Bounds from closed walks for the Hubbard model on the diamond lattice at n = 1

Spin-½ electrons move on an infinite three-dimensional lattice with sites A and B in each cell. Each cell's bonds, with the far end's cell offset in brackets, are A–B, B–A(1,0,0), B–A(0,1,0), B–A(0,0,1). Each site has four bonds.

  H = −Σ_bonds t T_ij + Σ_sites U d_i,

with T_ij = Σ_σ (c†_iσ c_jσ + h.c.), n_i = n_i↑ + n_i↓ and d_i = n_i↑ n_i↓. Here t = 1 and U = 8. There is n = 1 electron per site, and e is the ground-state energy per site. What do closed walks prove about e and ⟨d⟩?

Bounds are rounded outwards (lower ones down, upper ones up). Gaps come from the printed bounds.

The Langer–Mattis bound. The lattice is bipartite, with A on one side and B on the other, so averaging over particle–hole conjugation makes every ⟨n_iσ⟩ = ½. Then b_iσ = (2n_i,−σ − 1)c_iσ has {b, b†} = 1 and ⟨{c, b†}⟩ = 0, so c and b obey Pauli's principle as two orbitals would. Since d = (c†b + b†c)/4 + n_σ/2, H is quadratic in them apart from U/4 per site, and a level ε of the hopping matrix gives the block [[ε, 1], [1, 0]] for each spin. Filling the negative levels gives
  e ≥ 2 − avg √(ε² + 4),
where avg is the mean over that matrix's spectrum. The Fermi sea in a staggered magnetic field ±Δ has ⟨d_i⟩ = ¼ − m_i², m_i being its staggered shift of ⟨n_i↑⟩. With |U|m² ≥ 2Δm − Δ²/|U|,
  e ≤ 2 + Δ²/8 − avg √(ε² + Δ²).

At wave vector k the levels solve ε² − 4 − 2 cos k₁ − 2 cos k₂ − 2 cos k₃ − 2 cos(k₁ − k₃) − 2 cos(k₁ − k₂) − 2 cos(k₂ − k₃) = 0. Let w count the walks of j steps to each site. Then Σw², averaged over the start, is M_2j = avg ε^2j.
  From A (and likewise B), by j:
    1: 1 on B(−1,0,0), B(0,−1,0), B(0,0,−1), B. Σw² = 4.
    2: 4 on A; 1 on A(−1,0,0), A(−1,0,1), A(−1,1,0), A(0,−1,0), A(0,−1,1), A(0,0,−1), A(0,0,1), A(0,1,−1), A(0,1,0), A(1,−1,0), A(1,0,−1), A(1,0,0). Σw² = 28.
    3: 7 on 4 sites; 2 on 12 sites; 1 on 12 sites. Σw² = 256.
    4: 28 on A; 12 on 12 sites; 4 on 6 sites; 2 on 24 sites; 1 on 12 sites. Σw² = 2716.
    5: 64 on 4 sites; 30 on 12 sites; 17 on 12 sites; 6 on 16 sites; 3 on 24 sites; 2 on 12 sites; 1 on 12 sites. Σw² = 31504.
    6: 256 on A; 141 on 12 sites; 72 on 6 sites; 42 on 24 sites; 24 on 12 sites; 9 on 24 sites; 6 on 8 sites; 3 on 48 sites; 1 on 12 sites. Σw² = 387136.
So M_2 = 4, M_4 = 28, M_6 = 256, M_8 = 2716, M_10 = 31504 and M_12 = 387136.

In x = ε², the square root has negative even derivatives and positive odd ones. So Gauss's quadrature overestimates its mean, and Radau's, with an extra node at x = 0, underestimates it.
  One Gauss node, at M_2: e ≥ 2 − √(4 + 4) ≥ −0.8285.
  One Radau node, at M_4/M_2 = 7 with weight M_2²/M_4 = 4/7, and Δ = 3.5: 2 + 1.53125 − (3/7) × 3.5 − (4/7)√(7 + 12.25) gives e ≤ −0.4758.
More nodes are zeros of the orthogonal polynomials P_(j+1) = εP_j − a_j P_(j−1), with a_j = 4, 3, 5, 3.4, 371/85, 23635/6307. Each sum is of weight × square root, and its bound is certified from unrounded values.
  Gauss, to M_6: x² − 12x + 20 = 0 at 2.00000 and 10.00000; 0.75000 × 2.44949 + 0.25000 × 3.74166 ≈ 2.77253, so e ≥ −0.7726.
  Radau, to M_8, Δ = 3.5: 5x² − 77x + 219 = 0 at 3.76427 and 11.63573; 0.23288 × 3.50000 + 0.62581 × 4.00178 + 0.14131 × 4.88730 ≈ 4.01006, so e ≤ −0.4788.
  Gauss, to M_10: 17x³ − 336x² + 1635x − 1484 = 0 at 1.17411, 5.82348 and 12.76711; 0.51923 × 2.27467 + 0.39571 × 3.13424 + 0.08506 × 4.09477 ≈ 2.76963, so e ≥ −0.7697.
  Radau, to M_12, Δ = 3.5: 371x³ − 8723x² + 57092x − 93281 = 0 at 2.46478, 7.56767 and 13.47969; 0.15203 × 3.50000 + 0.53929 × 3.83598 + 0.25206 × 4.45170 + 0.05662 × 5.07244 ≈ 4.01011, so e ≤ −0.4788.
Walks of 16, 24 or 32 steps give −0.7694 ≤ e ≤ −0.4788, in <0.1 s. By Radau's rule the lower formula is at most −0.7693.

Anderson's bound instead spreads one cell of H − μN over equivalent terms of an operator h on the sites A000 B000 A001 B001 A010 A100, numbered from 1, and takes its lowest level over all particle numbers. Sites are named by position, so B100 is site B of cell (1,0,0). The best weights, at μ = 4, round to
  h = −2.84(T_12 + T_25 + T_26)/3 − 1.09 T_23 − 0.07 T_34 + 0.84(d_1 + d_5 + d_6)/3 + 13.82 d_2 + 1.38 d_3 − 0.04 d_4 − 0.42(n_1 + n_5 + n_6)/3 − 6.91 n_2 − 0.69 n_3 + 0.02 n_4.
With 0, 1, 2, … electrons the lowest levels are about 0.00, −7.45, −9.04, −9.40, −9.51, −9.622, −9.620, −9.622, −9.51, −9.40, −9.04, −7.45, 0.00. The proved minimum gives e ≥ [−9.6225 + 4 × 2]/2 ≥ −0.8113. A separate certificate, not shown, has less rounded coefficients, and its own minimum over all particle numbers gives −0.8103.
Below, U varies, and the best bounds' gap is relative to |upper bound|.
U | Langer–Mattis | cluster | upper bound | gap
2 | −1.3905 | −1.5616 | −1.2949 | 7.4%
4 | −1.1114 | −1.2361 | −0.8645 | 29%
8 | −0.7694 | −0.8103 | −0.4788 | 61%
16 | −0.4566 | −0.4061 | −0.2470 | 64%
32 | −0.2437 | −0.1836 | −0.1246 | 47%
The cluster is better at U = 16 and 32. At large U the two formulas tend to −8/|U| and −4/|U|.

Thus, at U = 8, −0.7694 ≤ e ≤ −0.4788. The lower bound comes from walks of 32 steps, by a separate certificate that is not shown. Since e is concave in U with slope ⟨d⟩, the chord to U = 32 gives ⟨d⟩ ≥ (−0.1836 + 0.4788)/24 ≥ 0.012, and that to U = 2 gives ⟨d⟩ ≤ (−0.4788 + 1.3905)/6 ≤ 0.152. Uncertified, the lower formula's slope is 0.062, and a mean-field state with about the energy of the upper bound has 0.055.